Keeping one direction of a positive remainder for a quadratic-plus-quartic potential in three dimensions

(a) A particle in three dimensions has H = −∇² + V with V = r⁴ − 4r² (ħ²/2m = 1). E₀ is its lowest energy. Compare V with a solvable potential, then improve that bound by the Cauchy–Schwarz inequality.
(b) E₀ is its lowest energy with angular momentum ℓ = 1. The rest is as in (a).
(c) E₀ is its lowest energy with angular momentum ℓ = 2. The rest is as in (a).

Bounds are rounded outwards (lower ones down, upper ones up). Percentages come from the rounded numbers as printed.

(a) The ground state has no node, so work among radial states. Here ∇²ψ = ψ″ + 2ψ′/r, with weight r².

With the harmonic potential V₀ = 9r²/4, H₀ has levels eₙ = (3/2)(4n + 3). It has φ = e^(−3r²/4) at energy e₀ = 9/2 and a gap Δ = 6 above it. The remainder P = V − V₀ + 49/5 is nonnegative,
  V − V₀ + 49/5 = r⁴ − 25r²/4 + 49/5 = (r² − 25/8)² + 11/320 ≥ 0
and dropping it gives E₀ ≥ 9/2 − 49/5 = −53/10.

Keep instead P ≥ |Pφ⟩⟨Pφ|/⟨P⟩ and H₀ ≥ e₀ + Δ(1 − |φ⟩⟨φ|). Their sum exceeds e₀ by at least the lower eigenvalue δ of a 2 × 2 matrix on the span of φ and Pφ, with trace Δ + ⟨P²⟩/⟨P⟩ and determinant Δ⟨P⟩. Averaging over the normalized φ², ⟨rⁿ⁺²⟩/⟨rⁿ⟩ = (n + 3)/3, so ⟨r²⟩ = 1, ⟨r⁴⟩ = 5/3, ⟨r⁶⟩ = 35/9 and ⟨r⁸⟩ = 35/3. Then
  ⟨P⟩ = ⟨r⁴ − 25r²/4 + 49/5⟩ = 5/3 − 25/4 + 49/5 = 313/60
  ⟨P²⟩ = ⟨r⁸ − 25r⁶/2 + 4693r⁴/80 − 245r²/2 + 2401/25⟩ = 35/3 − 875/18 + 4693/48 − 245/2 + 2401/25 = 123719/3600
  trace = 6 + (123719/3600)/(313/60) = 236399/18780 and determinant = 313/10
so E₀ ≥ −53/10 + δ = −53/10 + 236399/37560 − √((236399/37560)² − 313/10) > −1.89. From above, φ itself gives E₀ ≤ −53/10 + 313/60 = −1/12 < −0.08.

Take ψ = (1 + 2r²)φ with φ = e^(−r²), so that ψ′/φ = 2r − 4r³. Averaging over the normalized φ², ⟨rⁿ⁺²⟩/⟨rⁿ⟩ = (n + 3)/4, so ⟨r²⟩ = 3/4, ⟨r⁴⟩ = 15/16, ⟨r⁶⟩ = 105/64 and ⟨r⁸⟩ = 945/256. Then
  norm = ⟨4r⁴ + 4r² + 1⟩ = 15/4 + 3 + 1 = 31/4
  kinetic = ⟨16r⁶ − 16r⁴ + 4r²⟩ = 105/4 − 15 + 3 = 57/4
  potential = ⟨4r⁸ − 12r⁶ − 15r⁴ − 4r²⟩ = 945/64 − 315/16 − 225/16 − 3 = −1407/64
and E₀ ≤ (57/4 − 1407/64)/(31/4) = −495/496 < −0.99.

So −1.89 ≤ E₀ ≤ −0.99, a gap of 33% of the zero-point energy (2.75). Numerically (uncertified) E₀ ≈ −1.248. On the same scale the lower bounds −5.30 and −1.89 miss it by 147% and 23%, and the upper bounds −0.08 and −0.99 by 42% and 9.4%. The projection recovers 84% of what dropping P lost.

(b) Writing ψ = rYf(r), with Y a spherical harmonic, makes f a radial function in 5 dimensions, with ∇²f = f″ + 4f′/r and weight r⁴.

With the harmonic potential V₀ = 9r²/4, H₀ has levels eₙ = (3/2)(4n + 5). It has φ = e^(−3r²/4) at energy e₀ = 15/2 and a gap Δ = 6 above it. The remainder P = V − V₀ + 49/5 is nonnegative,
  V − V₀ + 49/5 = r⁴ − 25r²/4 + 49/5 = (r² − 25/8)² + 11/320 ≥ 0
and dropping it gives E₀ ≥ 15/2 − 49/5 = −23/10.

Averaging over the normalized φ², ⟨rⁿ⁺²⟩/⟨rⁿ⟩ = (n + 5)/3, so ⟨r²⟩ = 5/3, ⟨r⁴⟩ = 35/9, ⟨r⁶⟩ = 35/3 and ⟨r⁸⟩ = 385/9. Then
  ⟨P⟩ = ⟨r⁴ − 25r²/4 + 49/5⟩ = 35/9 − 125/12 + 49/5 = 589/180
  ⟨P²⟩ = ⟨r⁸ − 25r⁶/2 + 4693r⁴/80 − 245r²/2 + 2401/25⟩ = 385/9 − 875/6 + 32851/144 − 1225/6 + 2401/25 = 61019/3600
  trace = 6 + (61019/3600)/(589/180) = 131699/11780 and determinant = 589/30
so E₀ ≥ −23/10 + δ = −23/10 + 131699/23560 − √((131699/23560)² − 589/30) > −0.12. From above, φ itself gives E₀ ≤ −23/10 + 589/180 = 35/36 < 0.98.

Take f = (1 + 4r²)φ with φ = e^(−r²), so that f′/φ = 6r − 8r³. Averaging over the normalized φ², ⟨rⁿ⁺²⟩/⟨rⁿ⟩ = (n + 5)/4, so ⟨r²⟩ = 5/4, ⟨r⁴⟩ = 35/16, ⟨r⁶⟩ = 315/64 and ⟨r⁸⟩ = 3465/256. Then
  norm = ⟨16r⁴ + 8r² + 1⟩ = 35 + 10 + 1 = 46
  kinetic = ⟨64r⁶ − 96r⁴ + 36r²⟩ = 315 − 210 + 45 = 150
  potential = ⟨16r⁸ − 56r⁶ − 31r⁴ − 4r²⟩ = 3465/16 − 2205/8 − 1085/16 − 5 = −1055/8
and E₀ ≤ (150 − 1055/8)/46 = 145/368 < 0.40.

So −0.12 ≤ E₀ ≤ 0.40, a gap of 12% of the height above the bottom of the well (4.32). Numerically (uncertified) E₀ ≈ 0.322. On the same scale the lower bounds −2.30 and −0.12 miss it by 61% and 10%, and the upper bounds 0.98 and 0.40 by 15% and 1.8%. The projection recovers 83% of what dropping P lost.

(c) Writing ψ = r²Yf(r), with Y a spherical harmonic, makes f a radial function in 7 dimensions, with ∇²f = f″ + 6f′/r and weight r⁶.

With the harmonic potential V₀ = 9r²/4, H₀ has levels eₙ = (3/2)(4n + 7). It has φ = e^(−3r²/4) at energy e₀ = 21/2 and a gap Δ = 6 above it. The remainder P = V − V₀ + 49/5 is nonnegative,
  V − V₀ + 49/5 = r⁴ − 25r²/4 + 49/5 = (r² − 25/8)² + 11/320 ≥ 0
and dropping it gives E₀ ≥ 21/2 − 49/5 = 7/10.

Averaging over the normalized φ², ⟨rⁿ⁺²⟩/⟨rⁿ⟩ = (n + 7)/3, so ⟨r²⟩ = 7/3, ⟨r⁴⟩ = 7, ⟨r⁶⟩ = 77/3 and ⟨r⁸⟩ = 1001/9. Then
  ⟨P⟩ = ⟨r⁴ − 25r²/4 + 49/5⟩ = 7 − 175/12 + 49/5 = 133/60
  ⟨P²⟩ = ⟨r⁸ − 25r⁶/2 + 4693r⁴/80 − 245r²/2 + 2401/25⟩ = 1001/9 − 1925/6 + 32851/80 − 1715/6 + 2401/25 = 40439/3600
  trace = 6 + (40439/3600)/(133/60) = 12617/1140 and determinant = 133/10
so E₀ ≥ 7/10 + δ = 7/10 + 12617/2280 − √((12617/2280)² − 133/10) > 2.07. From above, φ itself gives E₀ ≤ 7/10 + 133/60 = 35/12 < 2.92.

Take f = φ = r^(3/2) e^(−r²), so that f′/φ = 3/(2r) − 2r. Averaging over the normalized φ², ⟨rⁿ⁺²⟩/⟨rⁿ⟩ = (n + 10)/4, so ⟨1/r²⟩ = 1/2, ⟨r²⟩ = 5/2 and ⟨r⁴⟩ = 15/2. Then
  kinetic = ⟨4r² − 6 + 9/(4r²)⟩ = 10 − 6 + 9/8 = 41/8
  potential = ⟨r⁴ − 4r²⟩ = 15/2 − 10 = −5/2
and E₀ ≤ 41/8 − 5/2 = 21/8 < 2.63.

So 2.07 ≤ E₀ ≤ 2.63, a gap of 8.5% of the height above the bottom of the well (6.55). Numerically (uncertified) E₀ ≈ 2.554. On the same scale the lower bounds 0.70 and 2.07 miss it by 28% and 7.4%, and the upper bounds 2.92 and 2.63 by 5.6% and 1.2%. The projection recovers 74% of what dropping P lost.